Lower bounds from spin-reflection positivity for a 12-site piece of the square lattice in the extended Hubbard model

The sites, with one orbital each, lie on a square grid:

 1   2   3   4   5
 6   7   8   9  10  11
            12

The 15 nearest-neighbour bonds are 1–2–3–4–5, 6–7–8–9–10–11, 1–6, 2–7, 3–8, 4–9, 5–10 and 9–12. The Hamiltonian is H = −t Σ hᵢⱼ + U Σ nᵢ↑nᵢ↓ + V Σ (nᵢ − 1)(nⱼ − 1), where hᵢⱼ = Σσ (c†ᵢσ cⱼσ + h.c.) hops along a bond. Here t = 1, U = 3 and V = 1 on the bonds, so energies are in units of t.

E(M) is the lowest energy of this finite lattice model with 12 electrons and Sᶻ = M, that is, with total spin at least M. We certify these energies and the spin gap.

Bounds are rounded outwards (lower ones down, upper ones up), unless marked ≈. Differences and percentages come from the printed numbers, and errors marked < are rounded up.

Sites 1, 3, 5, 7, 9 and 11 form one sublattice, against six in the other, and we start from half the difference, M = 0. Exchange particles and holes for the down spins, with a sign on one sublattice. A state becomes a 924×924 matrix W, indexed by the occupations a of six up electrons and b of six down holes. H acts as L(W) = TW + WT + D∘W, where T is the spinless hopping, ∘ multiplies entries, and D(a, b) = ½Σᵢⱼ Vᵢⱼ(aᵢ − bᵢ)(aⱼ − bⱼ) with Vᵢᵢ = 3. Moving one electron from site 1 to 2 costs D = 3 − 1 = 2. The matrix V has no eigenvalue below 0.19, so the cross term −a·Vb is minus a Gram matrix.

Replacing a Hermitian W by |W| can't raise that term and changes no other, so some lowest state has W₀ ⪰ 0 (Lieb). If W ≻ 0 and L(W) ⪰ eW, then E(0) tr(W₀W) = tr(W₀L(W)) ≥ e tr(W₀W). This matrix form of Barta's bound needs only 924×924 factorizations for 853,776 amplitudes. The one-electron levels are ±2.8050, ±2.1229, ±1.1865, ±0.9183, ±0.5415 and ±0.2846. W = 1 has L(W) = 2T, so the lowest six give e ≈ 2×(−7.8588) = −15.7176. The best determinant found gives −9.48973 and a converged Lanczos vector −10.47787. Errors below are measured from the latter, as shares of the correlation energy between the two, 0.98814.

The matrix exp(−βT) is a projected spin-density-wave state, and multiplying its entries by exp(−gD), a Jastrow factor, keeps it positive. With tr W² = 1 and δ = 10⁻⁷ added to the diagonal, the largest e and the Rayleigh quotient bracket E(0) (a dash is below −100):

β | g = 0 | g = 0.05 | g = 0.1 | g = 0.2 | g = 0.3
0.3 | [−12.6, −7.1] | [−12.8, −6.7] | [−13.0, −6.2] | [−13.4, −5.4] | [−13.8, −4.6]
0.5 | [−12.7, −8.8] | [−12.0, −8.6] | [−12.0, −8.3] | [−12.5, −7.5] | [−13.0, −6.6]
0.7 | [−29, −9.4] | [−13.4, −9.4] | [−11.47, −9.2] | [−12.1, −8.7] | [−12.7, −7.8]
1.5 | [–, −9.54] | [−47, −9.96] | [−21, −10.17] | [−12.4, −10.15] | [−13.1, −9.70]
3 | [–, −9.2] | [−64, −9.80] | [−33, −10.14] | [−17.2, −10.35] | [−15.1, −10.11]
10 | [–, −9.1] | [–, −9.66] | [–, −10.03] | [–, −10.28] | [–, −10.09]

The best lower bound here, at β = 0.7 and g = 0.1, errs by 100%, and the best upper bound, at β = 3 and g = 0.2, by 13%. The latter state's own lower bound is worse than that of W = 1. Lanczos vectors grown from W = 1 needn't be positive, so δ is tuned for their lower bounds.

steps | least eigenvalue of W | δ | E(0) ≥ | error | E(0) ≤ | error
4 | −0.03 | 0.1 | −13.14 | 269% | −8.507 | 199%
8 | −0.01 | 0.1 | −11.46 | 99% | −10.109 | 37%
12 | −0.004 | 0.1 | −12.64 | 219% | −10.432 | 4.6%
16 | −9×10⁻⁴ | 0.003 | −11.88 | 142% | −10.4745 | 0.34%
24 | −7×10⁻⁵ | 3×10⁻⁴ | −10.65 | 17% | −10.47785 | 0.0020%
32 | −3×10⁻⁶ | 3×10⁻⁵ | −10.4870 | 0.92% | −10.47787 | <0.002%

After 91 Lanczos steps, W's eigenvalues begin 0.866, 0.235, 0.206, 0.169 and 0.155. With δ = 10⁻⁹ it proves −10.47789 ≤ E(0) ≤ −10.47787, in 11 s. Other sectors go the same way.

M | size of W | free electrons | E(M) ≥ | E(M) ≤ | E(M) − E(M − 1)
0 | 924 | −15.7176 | −10.4779 | −10.4778 | –
1 | 792 | −15.1484 | −10.0356 | −10.0354 | [0.4422, 0.4425]
2 | 495 | −14.0654 | −9.2933 | −9.2931 | [0.7421, 0.7425]
3 | 220 | −12.2288 | −8.0955 | −8.0954 | [1.1976, 1.1979]
4 | 66 | −9.8558 | −6.5286 | −6.5285 | [1.5668, 1.5670]
5 | 12 | −5.6100 | −3.6639 | −3.6638 | [2.8646, 2.8648]
6 | 1 | 0.0000 | 0.0000 | 0.0000 | [3.6638, 3.6639]

So the ground state is a singlet, and the lowest state of higher spin is 0.4422 to 0.4425 above it, against 0.5692 for free electrons.